Ground-state bootstrap of a Fermi–Pasta–Ulam–Tsingou chain with fixed ends

On the whole of ℝ³, with ħ = 1, H = ½(p_x² + p_y² + p_z²) + V and
  V = [x² + (y − x)² + (z − y)² + z²] + 0.1[x⁴ + (y − x)⁴ + (z − y)⁴ + z⁴] − 0.5y².
Bound the ground energy E₀ on both sides.

Bounds, including derived ones, are rounded outwards (lower ones down, upper ones up). Widths, growth factors and percentages come from the printed numbers, and keep two significant digits.

Expanded, V = 0.2x⁴ − 0.4x³y + 0.6x²y² − 0.4xy³ + 0.2y⁴ − 0.4y³z + 0.6y²z² − 0.4yz³ + 0.2z⁴ + 2x² − 2xy + 1.5y² − 2yz + 2z². The ground state is invariant under (x, y, z) → (−x, −y, −z) and (x, z) → (z, x). The partial derivatives of V are
  V_x = 0.8x³ − 1.2x²y + 1.2xy² − 0.4y³ + 4x − 2y
  V_y = −0.4x³ + 1.2x²y − 1.2xy² + 0.8y³ − 1.2y²z + 1.2yz² − 0.4z³ − 2x + 3y − 2z
  V_z = −0.4y³ + 1.2y²z − 1.2yz² + 0.8z³ − 2y + 4z
Stationarity, ⟨[H, O]⟩ = 0, gives
  O = xp_x: ⟨p_x²⟩ = 0.8⟨x⁴⟩ − 1.2⟨x³y⟩ + 1.2⟨x²y²⟩ − 0.4⟨xy³⟩ + 4⟨x²⟩ − 2⟨xy⟩
  O = yp_y: ⟨p_y²⟩ = −0.4⟨x³y⟩ + 1.2⟨x²y²⟩ − 1.2⟨xy³⟩ + 0.8⟨y⁴⟩ − 1.2⟨y³z⟩ + 1.2⟨y²z²⟩ − 0.4⟨yz³⟩ − 2⟨xy⟩ + 3⟨y²⟩ − 2⟨yz⟩
  O = xp_y − yp_x: −0.4⟨x⁴⟩ + 0.4⟨x³y⟩ − 0.4⟨xy³⟩ − 1.2⟨xy²z⟩ + 1.2⟨xyz²⟩ − 0.4⟨xz³⟩ + 0.4⟨y⁴⟩ − 2⟨x²⟩ − ⟨xy⟩ − 2⟨xz⟩ + 2⟨y²⟩ = 0
  O = yp_z − zp_y: 0.4⟨x³z⟩ − 1.2⟨x²yz⟩ + 1.2⟨xy²z⟩ − 0.4⟨y⁴⟩ + 0.4⟨y³z⟩ − 0.4⟨yz³⟩ + 0.4⟨z⁴⟩ + 2⟨xz⟩ − 2⟨y²⟩ + ⟨yz⟩ + 2⟨z²⟩ = 0
So E₀ = ⟨ε⟩, with ε = 0.6x⁴ − 1.2x³y + 1.8x²y² − 1.2xy³ + 0.6y⁴ − 1.2y³z + 1.8y²z² − 1.2yz³ + 0.6z⁴ + 4x² − 4xy + 3y² − 4yz + 4z².

Every state has ⟨O†O⟩ ≥ 0, and the ground state also has ⟨O†[H, O]⟩ ≥ 0, as O cannot lower its energy. For O = ∂_x + W, with a polynomial W, these are ⟨P⟩ ≥ 0 and ⟨N⟩ ≥ 0, where
  P = xV_x + W² − W_x, N = ½V_xx − 2WV_x + 0.5|∇W|², and likewise in the other variables.

From below:
  O = ∂_x + 2x − 0.63y − 0.1z: P₁ = 0.8x⁴ − 1.2x³y + 1.2x²y² − 0.4xy³ + 8x² − 4.52xy − 0.4xz + 0.3969y² + 0.126yz + 0.01z² − 2
  O = ∂_y − 0.63x + 1.6y − 0.63z: P₂ = −0.4x³y + 1.2x²y² − 1.2xy³ + 0.8y⁴ − 1.2y³z + 1.2y²z² − 0.4yz³ + 0.3969x² − 4.016xy + 0.7938xz + 5.56y² − 4.016yz + 0.3969z² − 1.6
  O = ∂_z − 0.1x − 0.63y + 2z: P₃ = −0.4y³z + 1.2y²z² − 1.2yz³ + 0.8z⁴ + 0.01x² + 0.126xy − 0.4xz + 0.3969y² − 4.52yz + 8z² − 2
  ε − 0.5P₁ − 0.5P₂ − 0.5P₃ = 0.2x⁴ − 0.4x³y + 0.6x²y² − 0.4xy³ + 0.2y⁴ − 0.4y³z + 0.6y²z² − 0.4yz³ + 0.2z⁴ − 0.20345x² + 0.205xy + 0.0031xz − 0.1769y² + 0.205yz − 0.20345z² + 2.8
This equals 2.69 + vᵀGv, where the positive pivots of G's Gaussian elimination show that it is a sum of squares:
  v = (z², yz, y², xz, xy, x², 1), G = [0.2, −0.2, 0.085, 0, 0, −0.002, −0.101725; −0.2, 0.43, −0.2, 0, 0, 0, 0.1025; 0.085, −0.2, 0.2, 0, −0.2, 0.085, −0.08845; 0, 0, 0, 0.004, 0, 0, 0.00155; 0, 0, −0.2, 0, 0.43, −0.2, 0.1025; −0.002, 0, 0.085, 0, −0.2, 0.2, −0.101725; −0.101725, 0.1025, −0.08845, 0.00155, 0.1025, −0.101725, 0.11], pivots ≈ 0.20, 0.23, 0.11, 0.0040, 0.054, 0.10, 0.0047
Hence E₀ ≥ 2.69.

From above:
  O = ∂_x + 2.26x − 0.045y − 0.162z: N₄ = −3.616x⁴ + 5.496x³y + 0.2592x³z − 5.532x²y² − 0.3888x²yz + 1.916xy³ + 0.3888xy²z − 0.036y⁴ − 0.1296y³z − 16.88x² + 8.2xy + 1.296xz + 0.42y² − 0.648yz + 4.5679345
  O = ∂_y − 0.045x + 2.03y − 0.045z: N₅ = −0.036x⁴ + 1.732x³y − 0.036x³z − 4.98x²y² + 0.108x²yz + 4.944xy³ − 0.216xy²z + 0.108xyz² − 0.036xz³ − 3.248y⁴ + 4.944y³z − 4.98y²z² + 1.732yz³ − 0.036z⁴ + 0.42x² + 7.19xy − 0.36xz − 10.98y² + 7.19yz + 0.42z² + 3.562475
  O = ∂_z − 0.162x − 0.045y + 2.26z: N₆ = −0.1296xy³ + 0.3888xy²z − 0.3888xyz² + 0.2592xz³ − 0.036y⁴ + 1.916y³z − 5.532y²z² + 5.496yz³ − 3.616z⁴ − 0.648xy + 1.296xz + 0.42y² + 8.2yz − 16.88z² + 4.5679345
  −ε − 0.24N₄ − 0.27N₅ − 0.24N₆ = 0.27756x⁴ − 0.58668x³y − 0.052488x³z + 0.87228x²y² + 0.064152x²yz − 0.563616xy³ − 0.128304xy²z + 0.064152xyz² − 0.052488xz³ + 0.29424y⁴ − 0.563616y³z + 0.87228y²z² − 0.58668yz³ + 0.27756z⁴ − 0.0622x² + 0.24622xy − 0.52488xz − 0.237y² + 0.24622yz − 0.0622z² − 3.15447681
This equals −3.44 + vᵀGv:
  v = (z², yz, y², xz, xy, x², 1), G = [0.27756, −0.29334, 0.035, −0.026244, 0.22, −0.2, −0.0311; −0.29334, 0.80228, −0.281808, −0.187924, −0.25, 0.22, 0.12311; 0.035, −0.281808, 0.29424, 0.185848, −0.281808, 0.035, −0.1185; −0.026244, −0.187924, 0.185848, 0.4, −0.187924, −0.026244, −0.26244; 0.22, −0.25, −0.281808, −0.187924, 0.80228, −0.29334, 0.12311; −0.2, 0.22, 0.035, −0.026244, −0.29334, 0.27756, −0.0311; −0.0311, 0.12311, −0.1185, −0.26244, 0.12311, −0.0311, 0.28552319], pivots ≈ 0.28, 0.49, 0.17, 0.26, 0.023, 0.075, 0.015
Hence E₀ ≤ 3.44.

Give weight 1 to x, y and z and weight 2 to each momentum. Both conditions, for all O up to a total weight, and stationarity, for products of two such O, form a semidefinite program in the moments. Its least and greatest ⟨H⟩ bound E₀, and its duals are checked exactly. The width between the bounds is relative to the zero-point energy, E₀ − min V ≈ 2.82.

constraints | free moments | lower | upper | width | seconds
⟨V⟩ with position moments only | 13 | −0.0001 | none | — | 0.03
weight 2, without ⟨O†[H, O]⟩ ≥ 0 | 12 | 2.71 | none | — | 0.04
weight 2 (13 operators) | 12 | 2.71 | 2.95 | 0.085 | 0.07
weight 3 (32 operators) | 32 | 2.821941 | 2.8245 | 9.1×10⁻⁴ | 0.2
weight 4 (71 operators) | 65 | 2.82202492 | 2.8220282 | 1.2×10⁻⁶ | 0.9
weight 5 (140 operators) | 129 | 2.82202503 | 2.82202504 | 3.5×10⁻⁹ | 8

Trial states give E₀ ≤ 3.051 (Hartree product) and E₀ ≤ 2.82202504 (24 oscillator states a variable). The bootstrap's upper bound passes the first at weight 2.

With constraints left out at weight 3, each bound's distance from the opposite end of the best interval, [2.82202503, 2.82202504], grows by the factor in brackets:

restriction | lower | upper
momenta appear in no product | 2.82133 (×8.3) | 2.904 (×33)
⟨O†O⟩ only without momenta | 1.86 (×11000) | 2.905 (×34)
⟨O†[H, O]⟩ ≥ 0 only to weight 2, stationarity kept | 2.71 (×1300) | 2.95 (×52)
no O of weight 3 acts on x or z | 2.745 (×920) | 2.917 (×38)
no O of weight 3 acts on y | 2.773 (×580) | 2.862 (×16)

The same constraints bound other means. The further columns are uncertified.

mean of | certified at weight 3 | a loose optimum at weight 2, without ⟨O†[H, O]⟩ ≥ 0 | Hartree product state
x² | [0.28224, 0.28290] | 0.3017 | 0.23
y² | [0.3803, 0.3823] | 0.42 | 0.25
xy | [0.12720, 0.12798] | 0.14 | 0 within 10⁻⁴
xz | [0.05447, 0.05505] | 0.061 | 0 within 10⁻⁴
x⁴ | [0.2353, 0.2396] | 0.09388 | 0.15
p_x² | [1.0446, 1.0460] | 0.99 | 1.10

The loose optimum has ⟨x⁴⟩/⟨x²⟩² = 1.03, while the true ratio is in [2.940, 3.008]. The variance of x is at least 0.282, so the dipole sum rule makes its polarizability at least 4 × 0.282² ≥ 0.318. A Gaussian with variances 0.23, 0.25 and 0.23 gives E₀ ≤ 3.052, above the best upper bound by 8.2% of the zero-point energy.